Density-matrix conditions for a 12-site piece of the triangular lattice in the Hubbard model

The sites, with one orbital each, lie on a triangular grid:

 1   2   3   4   5
   6       7       8
 9  10      11  12

The 15 nearest-neighbour bonds are 1–2–3–4–5, 9–10, 11–12, 1–6, 2–6, 3–7, 4–7, 5–8, 6–9, 6–10, 7–11 and 8–12. The Hamiltonian is H = −t Σ hᵢⱼ + Σ εᵢnᵢ + U Σ nᵢ↑nᵢ↓, where hᵢⱼ = Σσ (c†ᵢσ cⱼσ + h.c.) hops along a bond. Here t = −1 and U = 12, so energies are in units of |t|. The site energy εᵢ is 1 on sites 8 and 12, and 0 elsewhere.

We bound E₀, the lowest energy of this finite lattice model with 12 electrons and any spin, by minimizing ⟨H⟩ under conditions that every two-electron density matrix obeys. The dual solutions are verified in interval arithmetic.

Bounds are rounded outwards (lower ones down, upper ones up). Gaps, gains and their percentages come from the printed numbers.

The one-electron levels are −1.877, −1.802, −1.466, −1, −0.932, −0.445, −0.130, 1.046, 1.247, 2.029, 2.547 and 2.783, so 12 free electrons close a shell below a gap of 0.315. The best determinant found, which breaks spin symmetry with |n↑ − n↓| up to 0.99, gives E₀ ≤ 0.001 and a Lanczos vector of spin 0 over 853,776 determinants gives E₀ ≤ −0.900, a correlation energy of 0.901.

Averaged over spin rotations and the four permutations of the sites that preserve H, the one- and two-electron density matrices have 2169 distinct entries, which fix ⟨H⟩ and are tied by ⟨Σnᵢ⟩ = 12 and ⟨c†c(Σnᵢ − 12)⟩ = 0. Condition D asks for ⟨A†A⟩ ≥ 0 for every combination A of products cc, which gives blocks of 78 singlet and 66 triplet pairs. Alone, it lets all 66 electron pairs take the ground state of two electrons with the one-body terms divided by 11. That energy is at least −0.3203 for a singlet and −0.3345 for a triplet, so E₀ ≥ 66×(−0.3345) = −22.0770. This puts 6.00 electrons in one orbital.

Q does the same for c†c†, and G for c†c less a constant, with 144 charge and 144 spin operators. T1 and T2 ask for ⟨A†A + AA†⟩ ≥ 0 with A made of ccc or of c†cc, in which three-electron terms cancel. Here their terms lie on at most two sites or on one of the 19 connected triples. Symmetry splits the blocks further.

conditions | largest block | seconds | E₀ ≥ | gap/correlation energy
DQ | 43 | 3.5 | −6.207 | 589%
DG | 74 | 7.5 | −1.886 | 109%
DQG | 74 | 7.7 | −1.727 | 92%
DQG + T1 | 88 | 10 | −1.233 | 37%
DQG + T2 terms within a bond | 74 | 10 | −1.528 | 70%
DQG + T2 terms on any two sites | 206 | 11 | −1.153 | 28%
DQG + T1 + T2 | 272 | 18 | −1.029 | 14%

The optima found violate the missing conditions by these lowest eigenvalues, for A with a unit vector of coefficients over distinct products of spin orbitals.

optimum | Q (singlet, triplet) | G (charge, spin) | T1 (spin ½, 3/2) | T2 (spin ½, 3/2)
D | −5.0, −2.0 | −30, −8.0 | −4.4, −1.8 | −20, −5.0
DQ | imposed | −1.5, −1.5 | −0.21, −0.14 | −1.5, −1.4
DG | −0.14, −0.020 | imposed | −0.17, −0.031 | −0.26, −0.15
DQG | imposed | imposed | −0.088, −0.071 | −0.14, −0.13
DQG + T1 | imposed | imposed | imposed | −0.11, −0.11

A most violated T2 operator at the DQG optimum has 8%, 67% and 25% of its weight on one, two and three sites. Of the 0.698 that T1 and T2 gain together, T1 alone brings 71% and T2 within bonds 29%. Taking one block out of DQG lowers its unrounded bound by 0.481 for G's spin block, 0.228 for G's charge block, 0.157 for Q's singlets and 0.142 for D's singlets, and by under 0.001 for D's triplets or Q's triplets. Some of the uncertified optimal moments compare with the symmetry-averaged trial state's as follows.

moment | DQ | DQG | all five | trial state
⟨n₁⟩ | 1.002 | 1.001 | 1.001 | 1.002
⟨n₂⟩ | 1.000 | 1.000 | 0.997 | 0.994
⟨n₃⟩ | 0.997 | 1.000 | 0.998 | 0.997
⟨n₄⟩ | 1.003 | 1.002 | 1.001 | 1.002
⟨n₅⟩ | 1.000 | 1.001 | 1.003 | 1.003
⟨n₁↑n₁↓⟩ | 0.021 | 0.020 | 0.017 | 0.018
⟨n₂↑n₂↓⟩ | 0.023 | 0.026 | 0.021 | 0.016
⟨n₃↑n₃↓⟩ | 0.021 | 0.025 | 0.023 | 0.020
⟨n₄↑n₄↓⟩ | 0.025 | 0.026 | 0.025 | 0.023
⟨n₅↑n₅↓⟩ | 0.022 | 0.022 | 0.022 | 0.020
⟨h₁₂⟩ | −0.668 | −0.424 | −0.271 | −0.164
⟨h₁₆⟩ | −0.896 | −0.456 | −0.512 | −0.636
⟨h₂₃⟩ | −0.929 | −0.543 | −0.554 | −0.614
⟨h₂₆⟩ | −0.480 | −0.396 | −0.259 | −0.169
⟨h₃₄⟩ | −0.527 | −0.405 | −0.308 | −0.216
⟨S₁·S₂⟩ | −0.830 | −0.297 | −0.127 | 0.002
⟨S₁·S₆⟩ | −1.346 | −0.348 | −0.491 | −0.710
⟨S₂·S₃⟩ | −1.342 | −0.440 | −0.534 | −0.677
⟨S₂·S₆⟩ | −0.406 | −0.199 | −0.097 | −0.003
natural occupation 5 | 1.598 | 1.274 | 1.249 | 1.246
natural occupation 6 | 1.525 | 1.236 | 1.245 | 1.238
natural occupation 7 | 0.717 | 0.978 | 0.918 | 0.817
natural occupation 8 | 0.333 | 0.676 | 0.749 | 0.745

As the electron number N varies, the first three rungs give these lower bounds.

N | best determinant | trial spin | E₀ ≤ | DQ | DG | DQG | last gap/correlation energy
8 | −6.622 | 0 | −7.435 | −10.244 | −8.694 | −8.498 | 131%
9 | −5.484 | 1/2 | −6.703 | −10.418 | −8.314 | −8.045 | 110%
10 | −3.773 | 0 | −5.140 | −10.221 | −7.371 | −7.037 | 139%
11 | −1.925 | 1/2 | −3.083 | −9.279 | −5.607 | −5.279 | 190%
12 | 0.001 | 0 | −0.900 | −6.207 | −1.886 | −1.727 | 92%
13 | 10.268 | 1/2 | 8.493 | 2.056 | 4.561 | 6.578 | 108%
14 | 20.901 | 0 | 18.304 | 12.636 | 12.208 | 16.818 | 57%